Weighted cluster bounds for the ionic t–V model on the sawtooth chain at n = 1/2

Spinless fermions move on an infinite one-dimensional lattice with sites A and B in each cell. Each cell's bonds, with the far end's cell offset in brackets, are of two types:
  α (base): A–A(1), with t = 1
  β (teeth): A–B, B–A(1), with t = 1.4
Coordination numbers are 4 for A, and 2 for B.

  H = Σ_bonds [−t T_ij + V q_i q_j] + Σ_sites ε q_i,

with T_ij = c†_i c_j + h.c. and q_i = n_i − ½. Here V = 1; ε = −0.25 on A; ε = 0.25 on B. There are n = 1/2 fermions per site, or 1 per cell, and e is the ground-state energy per site. How well do clusters of 2 to 14 sites bound e from below?

Bounds are rounded outwards (lower ones down, upper ones up), and levels are rounded down unless marked “about”. Unless stated otherwise, gaps and percentages come from the printed numbers.

Single bonds. Sharing each site's terms equally among its bonds writes H − μ Σ q_i, with μ = 1, as a sum of two-site operators h.
  α, 1 per cell (1 = A, 2 = A): h = −T_12 + q_1 q_2 − 0.3125(q_1 + q_2). With N = 0 to 2 fermions the lowest levels are 0.5625, −1.25 and −0.0625.
  β, 2 per cell (1 = A, 2 = B): h = −1.4 T_12 + q_1 q_2 − 0.3125 q_1 − 0.375 q_2. The levels are 19/32, −1.6504 and −3/32.
A cell has ⟨Σ q_i⟩ = 0, so e ≥ [−1.25 + 2 × (−1.6504)]/2 = −2.2754.

Upper bounds come from trial states. Uncorrelated sites, filled at random so as to minimize just the on-site terms, have energy −0.25. A Hartree–Fock state with about equal densities on equivalent sites gives e ≤ −1.079516. A matrix-product state of bond dimension 16 gives e ≤ −1.081748. A gap is the distance from a lower bound to −1.081748, relative to the energy −0.25 + 1.081748 = 0.831748 gained over the uncorrelated sites.

Anderson's clusters. Averaging a ground state over the lattice's symmetries keeps its energy and gives equivalent terms equal means. So if a cluster operator h has the same total coefficient, for each type of term, as one cell of H − μ Σ q_i, then 2e = ⟨h⟩, which is at least the lowest level λ of h over all sectors of particle number. Each bound has its own best μ, and a cluster's means refer to a mixture of the lowest states of h with the right density. The table gives the lower bound on e when each total is shared equally, and when the shares are optimized. Sites are named by position, so B1 is site B of cell 1.
row | sites | shape | bonds | largest sector | equal weights | optimized | gap | seconds
(a) | A0 B0 A1 | triangle | 1α 2β | 3 | −1.122811 | −1.122811 | 4.9% | <0.1
(b) | A0 B0 A1 B1 | triangle, one dangling site | 1α 3β | 6 | −1.306631 | −1.122811 | 4.9% | <0.1
(c) | A0 B0 A1 B1 A2 | two triangles | 2α 4β | 10 | −1.109011 | −1.093340 | 1.4% | <0.1
(d) | A0 B0 A1 B1 A2 B2 | two triangles, one dangling site | 2α 5β | 20 | −1.207596 | −1.093337 | 1.4% | 0.1
(e) | A0 B0 A1 B1 A2 B2 A3 | three triangles | 3α 6β | 35 | −1.101886 | −1.085682 | 0.47% | 0.1
(f) | A0 B0 A1 B1 A2 B2 A3 B3 | three triangles, one dangling site | 3α 7β | 70 | −1.169354 | −1.085682 | 0.47% | 0.6
(g) | A0 B0 A1 B1 A2 B2 A3 B3 A4 | four triangles | 4α 8β | 126 | −1.097952 | −1.083244 | 0.18% | 0.3
(h) | A0 B0 A1 B1 A2 B2 A3 B3 A4 B4 | four triangles, one dangling site | 4α 9β | 252 | −1.149105 | −1.083240 | 0.18% | 1
(i) | A0 B0 A1 B1 A2 B2 A3 B3 A4 B4 A5 B5 | five triangles, one dangling site | 5α 11β | 924 | −1.136525 | −1.082355 | 0.073% | 4
(j) | A0 B0 A1 B1 A2 B2 A3 B3 A4 B4 A5 B5 A6 B6 | six triangles, one dangling site | 6α 13β | 3432 | −1.127928 | −1.082020 | 0.033% | 18
With equal weights (b), (d), (f), (h), (i) and (j) each lose to some smaller cluster. Optimized, (c) with 5 sites beats every equal-weight row.

Number the sites as listed, from 1. Row (b) has bonds α 13, β 12 23 34. Its optimized weights, at μ = 1.11, round to
  h = −T_13 − 0.97 T_12 − 1.39 T_23 − 0.44 T_34 + q_1 q_3 + 0.22 q_1 q_2 + 1.02 q_2 q_3 + 0.76 q_3 q_4 − 0.6 q_1 − 0.76 q_3 − 1.26 q_2 + 0.4 q_4.
With 0, 1, 2, … fermions the lowest levels are about 1.86, −2.247, −2.247, −2.13, −0.36. The proved minimum gives e ≥ −2.247281/2 ≥ −1.123641. A separate certificate, not shown, has less rounded coefficients, and its own minimum over all particle numbers gives −1.122811.

Row (c) has bonds α 13 35, β 12 23 34 45. Its optimized weights, at μ = 1.75, round to
  h = −(T_13 + T_35)/2 − 1.25(T_12 + T_45)/2 − 1.55(T_23 + T_34)/2 + (q_1 q_3 + q_3 q_5)/2 + 0.76(q_1 q_2 + q_4 q_5)/2 + 1.24(q_2 q_3 + q_3 q_4)/2 − (q_1 + q_5)/2 − q_3 − 1.5(q_2 + q_4)/2.
The levels are about 2.50, −0.75, −2.187, −2.187, −2.07, −1.00. The proved minimum gives e ≥ −2.186810/2 = −1.093405. A separate certificate with less rounded coefficients gives −1.093340.

Row (g) has bonds α 13 35 57 79, β 12 23 34 45 56 67 78 89. In its certificate, at μ = 1.675, h is the sum over rows of the coefficient times the average of the operators.
operators | equal share | mean at equal shares (uncertified) | optimized coefficient, rounded
T_ij on α bonds, total −1:
  T_13, T_79 | 1/2 | 0.25 | −0.13
  T_35, T_57 | 1/2 | 0.29 | −0.87
T_ij on β bonds, total −2.8:
  T_12, T_89 | 1/4 | 0.66 | −0.157
  T_23, T_78 | 1/4 | 0.55 | −0.285
  T_34, T_67 | 1/4 | 0.63 | −1.143
  T_45, T_56 | 1/4 | 0.60 | −1.215
q_i q_j on α bonds, total 1:
  q_1 q_3, q_7 q_9 | 1/2 | −0.02 | 0.457
  q_3 q_5, q_5 q_7 | 1/2 | −0.02 | 0.543
q_i q_j on β bonds, total 2:
  q_1 q_2, q_8 q_9 | 1/4 | −0.12 | 0.346
  q_2 q_3, q_7 q_8 | 1/4 | −0.08 | 0.513
  q_3 q_4, q_6 q_7 | 1/4 | −0.11 | 0.494
  q_4 q_5, q_5 q_6 | 1/4 | −0.10 | 0.647
q_i on A, total −1.925:
  q_1, q_9 | 2/5 | 0.08 | −0.176
  q_3, q_7 | 2/5 | −0.07 | −0.957
  q_5 | 1/5 | −0.07 | −0.792
q_i on B, total −1.425:
  q_2, q_8 | 1/2 | −0.02 | −0.2
  q_4, q_6 | 1/2 | 0.05 | −1.225
The levels are about 2.42, −0.07, −1.47, −1.86, −2.167, −2.166, −2.156, −1.89, −1.55, −0.93. The proved minimum gives e ≥ −2.166594/2 = −1.083297. A separate certificate with less rounded coefficients gives −1.083244. Equal weights let ⟨q_1⟩ exceed ⟨q_5⟩ by 0.15, and the optimum brings both to about −0.03.

Reweighting (g) gains 0.014708, or 91% of its gap at equal weights. By the unrounded bounds of separate runs, reweighting only q_i gives 65% of that gain, only T_ij gives 25% and only q_i q_j gives 24%. Reweighting all but q_i gives 30%, all but T_ij gives 92% and all but q_i q_j gives 98%.

Result: −1.082020 ≤ e ≤ −1.081748, a gap of 0.033%. The lower bound comes from row (j), by a separate certificate that is not shown.